Adding strictly correlated electrons to 6 sites of a triangular lattice

A finite lattice model has any number of electrons, at most one per site. Along two unit vectors at 60°, the sites are A (0,0), B (1,0), C (1,1), D (4,0), E (3,1), F (4,1):

  A B     D
     C   E F

The softened Coulomb pair energy 120/(r + 1) is rounded to w = 60, 44, 40, 33, 30, 26, 24, 21 at squared distances r² = 1, 3, 4, 7, 9, 13, 16, 21. For 0 ≤ x ≤ 1 the mean occupations are ρ = A 0.7, B x, C 0.4, D x, E x, F 0.7. A plan is a mixture of configurations (lists of occupied sites) with these means, and V(x) is the least mean repulsion of any plan.

The pair energies are
   B  C  D  E  F
A 60 44 24 26 21
B    60 30 33 26
C       33 40 30
D          60 60
E             60

Lower bounds. For a potential u on the sites, let c be the least of repulsion minus summed u over the 64 configurations. Averaging over a plan gives V(x) ≥ c + Σ u_i ρ_i(x), a line of slope u_B + u_D + u_E. Each u below is optimal at the stated x, and a configuration that attains c is in brackets.
1. At x = 0, u = (44, 49, 53, 33, 35, 30) has c = 44 − 97 = −53 (AC) and Σuρ = 73 + 117x, so V ≥ 20 + 117x.
2. At x = 1, u = (154, 188, 186, 186, 198, 176) has c = 410 − 912 = −502 (ABCDE) and Σuρ = 305.4 + 572x, so V ≥ −196.6 + 572x.
3. Lines 1 and 2 cross at x ≈ 0.48, where u = (107, 120, 111, 117, 122, 113) has c = 221 − 457 = −236 (ABDF) and Σuρ = 198.4 + 359x, so V ≥ −37.6 + 359x.
4. Lines 1 and 3 cross at x ≈ 0.24, where u = (65, 70, 74, 84, 86, 81) has c = 95 − 220 = −125 (ACF) and Σuρ = 131.8 + 240x, so V ≥ 6.8 + 240x.
5. Lines 2 and 3 cross at x ≈ 0.75, where u = (131, 158, 152, 174, 182, 167) has c = 400 − 812 = −412 (ABDEF) and Σuρ = 269.4 + 514x, so V ≥ −142.6 + 514x.
6. Lines 1 and 4 cross at x ≈ 0.11, where u = (65, 70, 74, 54, 56, 51) has c = 95 − 190 = −95 (ACF) and Σuρ = 110.8 + 180x, so V ≥ 15.8 + 180x.
7. Lines 3 and 4 cross at x ≈ 0.37, where u = (81, 94, 82, 90, 93, 86) has c = 107 − 261 = −154 (ABF) and Σuρ = 149.7 + 277x, so V ≥ −4.3 + 277x.
8. Lines 3 and 5 cross at x ≈ 0.68, where u = (110, 137, 131, 153, 161, 146) has c = 233 − 561 = −328 (ABDE) and Σuρ = 231.6 + 451x, so V ≥ −96.4 + 451x.
9. Lines 2 and 5 cross at x ≈ 0.93, where u = (149, 178, 172, 174, 184, 167) has c = 388 − 840 = −452 (ABCDF) and Σuρ = 290 + 536x, so V ≥ −162 + 536x.
10. Lines 3 and 7 cross at x ≈ 0.41, where u = (105, 118, 106, 114, 117, 110) has c = 221 − 447 = −226 (ABDF) and Σuρ = 192.9 + 349x, so V ≥ −33.1 + 349x.
11. Lines 3 and 8 cross at x ≈ 0.64, where u = (109, 136, 131, 123, 132, 117) has c = 226 − 494 = −268 (ABEF) and Σuρ = 210.6 + 391x, so V ≥ −57.4 + 391x.
12. Lines 5 and 9 cross at x ≈ 0.88, where u = (131, 160, 154, 174, 184, 167) has c = 400 − 816 = −416 (ABDEF) and Σuρ = 270.2 + 518x, so V ≥ −145.8 + 518x.
13. Lines 2 and 9 cross at x ≈ 0.96, where u = (151, 180, 178, 178, 190, 171) has c = 388 − 858 = −470 (ABCDF) and Σuρ = 296.6 + 548x, so V ≥ −173.4 + 548x.
14. Lines 3 and 11 cross at x ≈ 0.62, where u = (109, 130, 125, 117, 126, 111) has c = 226 − 476 = −250 (ABEF) and Σuρ = 204 + 373x, so V ≥ −46 + 373x.

Upper bounds. At both ends, and wherever the highest line changes, a plan attains it:
x = 0: 0.6 AF + 0.2 C + 0.1 AC + 0.1 CF costs 0.6·21 + 0.2·0 + 0.1·44 + 0.1·30 = 20.
Lines 1 and 6, x = 4.2/63 = 1/15: 0.4 AF + 7/30 CF + 1/6 AC + 1/15 AD + 1/15 AE + 1/15 BF costs 0.4·21 + (7/30)·30 + (1/6)·44 + (1/15)·24 + (1/15)·26 + (1/15)·26 = 27.8.
Lines 6 and 4, x = 9/60 = 0.15: 0.25 ACF + 0.15 AD + 0.15 AE + 0.15 AF + 0.15 BF + 0.15 CF costs 0.25·95 + 0.15·24 + 0.15·26 + 0.15·21 + 0.15·26 + 0.15·30 = 42.8.
Lines 4 and 7, x = 11.1/37 = 0.3: 0.4 ACF + 0.3 ADE + 0.3 BF costs 0.4·95 + 0.3·110 + 0.3·26 = 78.8.
Lines 7 and 10, x = 28.8/72 = 0.4: 0.4 ACF + 0.2 ADE + 0.1 ABF + 0.1 BDE + 0.1 BDF + 0.1 BEF costs 0.4·95 + 0.2·110 + 0.1·107 + 0.1·123 + 0.1·116 + 0.1·119 = 106.5.
Lines 10 and 3, x = 4.5/10 = 0.45: 0.4 ACF + 0.15 ABDF + 0.15 ADE + 0.15 BDE + 0.15 BEF costs 0.4·95 + 0.15·221 + 0.15·110 + 0.15·123 + 0.15·119 = 123.95.
Lines 3 and 14, x = 8.4/14 = 0.6: 0.3 ABEF + 0.3 ACDF + 0.3 BDE + 0.1 ACF costs 0.3·226 + 0.3·212 + 0.3·123 + 0.1·95 = 177.8.
Lines 14 and 11, x = 11.4/18 = 19/30: 1/3 ABEF + 1/3 ACDF + 4/15 BDE + 1/30 ACDE + 1/30 BCF costs (1/3)·226 + (1/3)·212 + (4/15)·123 + (1/30)·227 + (1/30)·116 = 5707/30.
Lines 11 and 8, x = 39/60 = 0.65: 0.35 ABEF + 0.3 ACDF + 0.25 BDE + 0.05 ACDE + 0.05 BCDF costs 0.35·226 + 0.3·212 + 0.25·123 + 0.05·227 + 0.05·239 = 196.75.
Lines 8 and 5, x = 46.2/63 = 11/15: 4/15 ABEF + 1/6 ABDE + 1/6 BDEF + 2/15 ACDE + 2/15 ACDF + 2/15 BCDF costs (4/15)·226 + (1/6)·233 + (1/6)·269 + (2/15)·227 + (2/15)·212 + (2/15)·239 = 703/3.
Lines 5 and 12, x = 3.2/4 = 0.8: 0.2 ABDEF + 0.2 ABEF + 0.2 ACDE + 0.2 BCDF + 0.1 ABDE + 0.1 BDEF costs 0.2·400 + 0.2·226 + 0.2·227 + 0.2·239 + 0.1·233 + 0.1·269 = 268.6.
Lines 12 and 9, x = 16.2/18 = 0.9: 0.5 ABDEF + 0.1 ABDE + 0.1 ACDE + 0.1 BCDE + 0.1 BCDF + 0.1 BCEF costs 0.5·400 + 0.1·233 + 0.1·227 + 0.1·256 + 0.1·239 + 0.1·249 = 320.4.
Lines 9 and 13, x = 11.4/12 = 0.95: 0.6 ABDEF + 0.25 BCDE + 0.05 ABCDF + 0.05 ACDE + 0.05 BCEF costs 0.6·400 + 0.25·256 + 0.05·388 + 0.05·227 + 0.05·249 = 347.2.
Lines 13 and 2, x = 23.2/24 = 29/30: 0.6 ABDEF + 0.3 BCDE + 1/30 ABCDF + 1/30 ABCEF + 1/30 ACDEF costs 0.6·400 + 0.3·256 + (1/30)·388 + (1/30)·400 + (1/30)·398 = 1069/3.
x = 1: 0.6 ABDEF + 0.2 BCDE + 0.1 ABCDE + 0.1 BCDEF costs 0.6·400 + 0.2·256 + 0.1·410 + 0.1·432 = 375.4.
Mixing neighbouring plans attains it in between, so V is exact throughout. Its greatest sag below its end-to-end chord is 55.98, and relative to that the largest gap was 103% with 2 lines, 29% with 3, 19% with 4, 6.3% with 5 to 7, 1.9% with 8, 1.2% with 9 or 10, 0.58% with 11 and 0.47% with 12 or 13.

At a kink two potentials are optimal, so their difference stops a combination of counts n from fluctuating:
x | slope | in every optimal plan
1/15 | 117 → 180 | n(ABCDEF) = 2
0.15 | 180 → 240 | n(DEF) = 1
0.3 | 240 → 277 | 24n(B) + 16n(A) + 8n(C) + 7n(E) + 6n(D) + 5n(F) = 29, and also n(AB) = 1
0.4 | 277 → 349 | n(ABCDEF) = 3
0.45 | 349 → 359 | 5n(CE) + 3n(DF) + 2n(AB) = 10, and also n(ABCE) = 2
0.6 | 359 → 373 | 7n(C) + 5n(B) + 2n(E) + n(A) − n(F) = 7, and also n(BC) = 1
19/30 | 373 → 391 | n(BCDEF) = 3
0.65 | 391 → 451 | 30n(D) + 29n(EF) + n(AB) = 60, and also n(ABD) = 2
11/15 | 451 → 514 | n(ABCDEF) = 4
0.8 | 514 → 518 | n(BCE) = 2
0.9 | 518 → 536 | n(ABC) = 2
0.95 | 536 → 548 | 3n(CE) + 2n(DF) + n(AB) = 9, and also n(ABCE) = 3
29/30 | 548 → 572 | 8n(BCDE) + 5n(F) + 3n(A) = 32, and also n(ABCDE) = 4
For any bias b between 277 and 349, V(x) − bx is least at x = 0.4. Of the slope's overall rise of 455, the kinks where the total number is sharp carry 63 at x = 1/15 (two electrons), 72 at x = 0.4 (three electrons) and 63 at x = 11/15 (four electrons).